An exciton in a dielectric quantum well

Both carriers lie in the midplane of a slab of width L = 2, with 4 times its surroundings' permittivity, so v = 1/r + 2Σ 0.6ⁿ/√(r² + 4n²) over n ≥ 1. In excitonic units the relative motion in the continuum plane has H = −½∇² + V, with V = −v. Enclose E, the lowest level with angular momentum m = 0.

Bounds are rounded outwards (lower ones down, upper ones up), and coefficients so as to lower each tangent and raise the parabola. Gaps and percentages come from the printed numbers.

Near 0, v ≈ 1/r + 0.9163, and far out v ≈ 4/r − 60/r³. Since V ≥ −4/r, the Coulomb level with no nodes, n = 1/2, gives E ≥ −4²/(2·0.5²) = −32. V is convex in 1/r, so it lies above its tangent at r = 0.25, −0.902 − 1.003/r. Hence E ≥ −0.902 − 1.003²/(2·0.5²) ≥ −2.915. V is concave in r², so it lies below the parabola −2.576 + 0.7494r² that touches at r = 0.9. Its frequency is ω = √1.4988, so E ≤ −2.576 + ω ≤ −1.351.

The positive function ψ = (r + 11)^(4.4) exp(−2.4r) has
  Hψ/ψ = V − 2.88 + 1/r + 10.76/(r + 11) − 7.48/(r + 11)².
Interval arithmetic shows that this exceeds −2.91 everywhere, so by Barta's theorem E does too.
Some values, each from the unrounded v:
r | r·v | V | tangent | parabola | Hψ/ψ
0.01 | 1.01 | −101 | −101 | −2.58 | −2.88
0.05 | 1.05 | −20.9 | −21.0 | −2.57 | −2.88
0.1 | 1.09 | −10.9 | −10.9 | −2.57 | −2.89
0.2 | 1.18 | −5.91 | −5.92 | −2.55 | −2.89
0.4 | 1.36 | −3.40 | −3.41 | −2.46 | −2.90
0.5 | 1.45 | −2.90 | −2.91 | −2.39 | −2.90
0.7 | 1.62 | −2.31 | −2.33 | −2.21 | −2.89
1 | 1.85 | −1.85 | −1.91 | −1.83 | −2.88
2 | 2.43 | −1.22 | −1.40 | 0.422 | −2.81

Temple's E ≥ ⟨H⟩ − variance/(ρ − ⟨H⟩) needs a floor ρ under all but one level of m = 0. The tangent at r = 1.6, with n = 3/2, gives −0.557 − 1.34²/(2·1.5²) ≥ −0.957. That is used as ρ. The trial φ = (1 − 0.2r)exp(−1.8r) has Hφ = (−1.96 + 0.324r)exp(−1.8r) + (V + 1/r)φ, so ⟨H⟩ ≈ 2.04697674 − 4.93764425 = −2.89066751, the first term being kinetic, with variance 2.61e-5. Subtracting 2.61e-5/1.93 gives E ≥ −2.891.

Lehmann's and Ritz's bounds from (1 + (α − 2)r)exp(−αr), with a geometric sequence of α chosen afresh in each row. The moments (uncertified) are Ritz's, and the variance is that of the mixture with the highest Temple bound. Gaps are relative to the binding at the best upper bound.
functions | first α | ratio | ⟨r⟩ | ⟨v⟩ | variance | lower | upper | gap/binding | seconds, given the α
1 | 1.8 | – | 0.491 | 4.94 | 2.6e-5 | −2.890682 | −2.890667 | 5.2e-6 | 0.08
2 | 2.3 | 1.3 | 0.492 | 4.93 | 1.0e-5 | −2.8906734 | −2.8906698 | 1.2e-6 | 0.02
3 | 2 | 1.2 | 0.491 | 4.93 | 3.8e-6 | −2.89067299 | −2.89067233 | 2.3e-7 | 0.02

So −2.89067299 ≤ E ≤ −2.89067233. Half of the variance comes from r < 0.47 with one function, and from r < 1.9 with 3. Relative to the binding energy, the earlier lower bounds fall short of the best upper one by 1010% (Coulomb), 0.84% (tangent) and 0.67% (Barta).

Some low levels:
m, level | tangent | parabola | lower | upper
0, 1 | −2.915 | −1.351 | −2.8907 | −2.8906
1, 1 | −0.957 | −0.736 | −0.9003 | −0.9002
0, 2 | −0.957 | −0.482 | −0.8471 | −0.8470
2, 1 | −0.591 | −0.482 | −0.5609 | −0.5608
1, 2 | −0.591 | −0.339 | −0.5048 | −0.5047
0, 3 | −0.591 | −0.248 | −0.4764 | −0.4763
So 2p lies at least 0.0531 below 2s, with which 1/r makes it degenerate. The first two s levels' upper bounds give binding energies in the ratio 3.4, against 9 for 1/r.